Four strictly correlated electrons in a power-law dot

In the continuous plane, four electrons have a density ρ ∝ (1 + r²/4)⁻⁴. Pairs at distance d repel with w = 1/d. V is the least mean repulsion of any plan, a joint distribution of the 4 positions with density ρ.

Bounds on V and on integrals are rounded outwards (lower ones down, upper ones up), and percentages come from the printed numbers. The tangent's constant term is rounded down.

For a closed-form bound, project each position stereographically to a unit vector X in three dimensions, with r = 1 on the equator. Then 1/d = cc′/|X − X′| for c² = 2/(1 + r²). By its tangent in |X − X′|² near 1.65², 1/|X − X′| is at least 0.6864 + 0.2226 X·X′. The pair sums are squares of Σc and ΣcX less self-terms, and a mean square is at least the squared mean. With ∫ρc ≥ 3.886, ∫ρc² ≤ 4.067 and |∫ρcX| ≥ 0.60, this gives V ≥ ½[0.6864(3.886² − 4.067) + 0.2226(0.60² − 4.067)] ≥ 3.37.

Upper bounds. The mean number N(r) within r is 1, 2, … at r = 0.634, 1.02, 1.53. Cut ρ into 1600 thin annuli of equal weight, deal them into 400 equally likely configurations, optimize each one's angles and rotate it at random. Placing electrons at N(r) = t, 1 + t, 2 + t, … for 0 < t < 1 gives V ≤ 3.47672, the zigzag t, 2 − t, 2 + t, 4 − t gives 3.40750, and annealing the deal gives 3.39114 (2 s).

Lower bounds. Suppose w ≥ g = u(r) + u(r′) + Σ_{l≤L} K_l(r, r′) cos lθ at all radii and mutual angles θ, where each kernel K_l is positive semidefinite. Summed over all pairs and self-pairs, its term is a sum of squared multipole moments, which average at least those of ρ (zero for l > 0). So V ≥ 3∫ρu + ½∬ρρK₀ − ½Σ∫ρK_l(r, r). A semidefinite program finds g in 18 radial splines, and interval arithmetic checks it everywhere, lowering it slightly where needed. Gaps to the best plan are relative to its repulsion:
L | unknowns | V ≥ | gap | time | g at r = r′ = 1
0 | 171 | 2.93549 | 13% | 5 s | 0.500
1 | 342 | 3.37925 | 0.35% | 7 s | 0.687 + 0.225 cos θ
2 | 513 | 3.39048 | 0.019% | 7 s | 0.730 + 0.276 cos θ + 0.033 cos 2θ
3 | 684 | 3.39060 | 0.016% | 7 s | 0.731 + 0.278 cos θ + 0.034 cos 2θ
Terms of g under 0.0005 in size are left out.

So 3.39060 ≤ V ≤ 3.39114. What follows is uncertified.

The bound's derivative approximates the Kantorovich potential v = δV/δρ; a trap −v would balance the repulsion. The last three columns are averages over the best plan, for an electron at r and for the count within r:
r | N(r) | ρ | v − v(2.6) | r² × outward force | distance to nearest neighbour | count's variance
0.26 | 0.20 | 0.89 | 1.76 | 0.04 | 1.2 | 0.16
0.47 | 0.60 | 0.77 | 1.60 | 0.19 | 1.2 | 0.24
0.63 | 0.99 | 0.65 | 1.45 | 0.39 | 1.2 | 0.15
0.79 | 1.41 | 0.53 | 1.29 | 0.64 | 1.2 | 0.24
0.94 | 1.80 | 0.43 | 1.14 | 0.90 | 1.3 | 0.25
1.1 | 2.19 | 0.33 | 0.978 | 1.19 | 1.3 | 0.29
1.3 | 2.61 | 0.23 | 0.791 | 1.51 | 1.4 | 0.24
1.5 | 2.95 | 0.16 | 0.622 | 1.78 | 1.5 | 0.13
1.9 | 3.42 | 0.073 | 0.343 | 2.21 | 1.7 | 0.24
2.6 | 3.79 | 0.018 | 0 | 2.62 | 2.3 | 0.16

How closely the rounded series for g follow w at r = r′ = 1:
θ | w | L = 1 | L = 2 | L = 3
15° | 3.831 | 0.904 | 1.025 | 1.029
30° | 1.932 | 0.882 | 0.986 | 0.989
45° | 1.307 | 0.846 | 0.925 | 0.928
60° | 1.000 | 0.800 | 0.852 | 0.853
75° | 0.821 | 0.745 | 0.773 | 0.774
90° | 0.707 | 0.687 | 0.697 | 0.697
105° | 0.630 | 0.629 | 0.630 | 0.630
120° | 0.577 | 0.575 | 0.576 | 0.575
150° | 0.518 | 0.492 | 0.507 | 0.507
180° | 0.500 | 0.462 | 0.487 | 0.487

Each program's dual is a relaxed pair distribution. In any plan 4 + 2⟨Σ_{i<j} cos lθ⟩ is a mean square, but these distributions need to keep it nonnegative only for l ≤ L:
l | L = 1 | L = 2 | L = 3 | plan
1 | 0.3 | 0.4 | 0.4 | 0.4
2 | −4 | 0.4 | 0.5 | 0.4
3 | 10 | 4 | 5 | 4
4 | 6 | 7 | 6 | 6
5 | −1.1 | −0.1 | 1.2 | 1.6
6 | 7 | 9 | 5 | 4

Some of the plan's configurations, as radii and angles from the outermost, with their repulsion before rounding:
1.6 at 0°, 1.4 at 137°, 1.1 at 247°, 0.19 at 52°: repulsion 3.49
2.0 at 0°, 1.2 at 147°, 0.93 at 254°, 0.33 at 45°: repulsion 3.44
1.9 at 0°, 1.4 at 163°, 0.77 at 265°, 0.43 at 70°: repulsion 3.48
2.5 at 0°, 1.1 at 165°, 0.75 at 272°, 0.52 at 57°: repulsion 3.35
1.7 at 0°, 1.5 at 179°, 0.60 at 273°, 0.58 at 86°: repulsion 3.49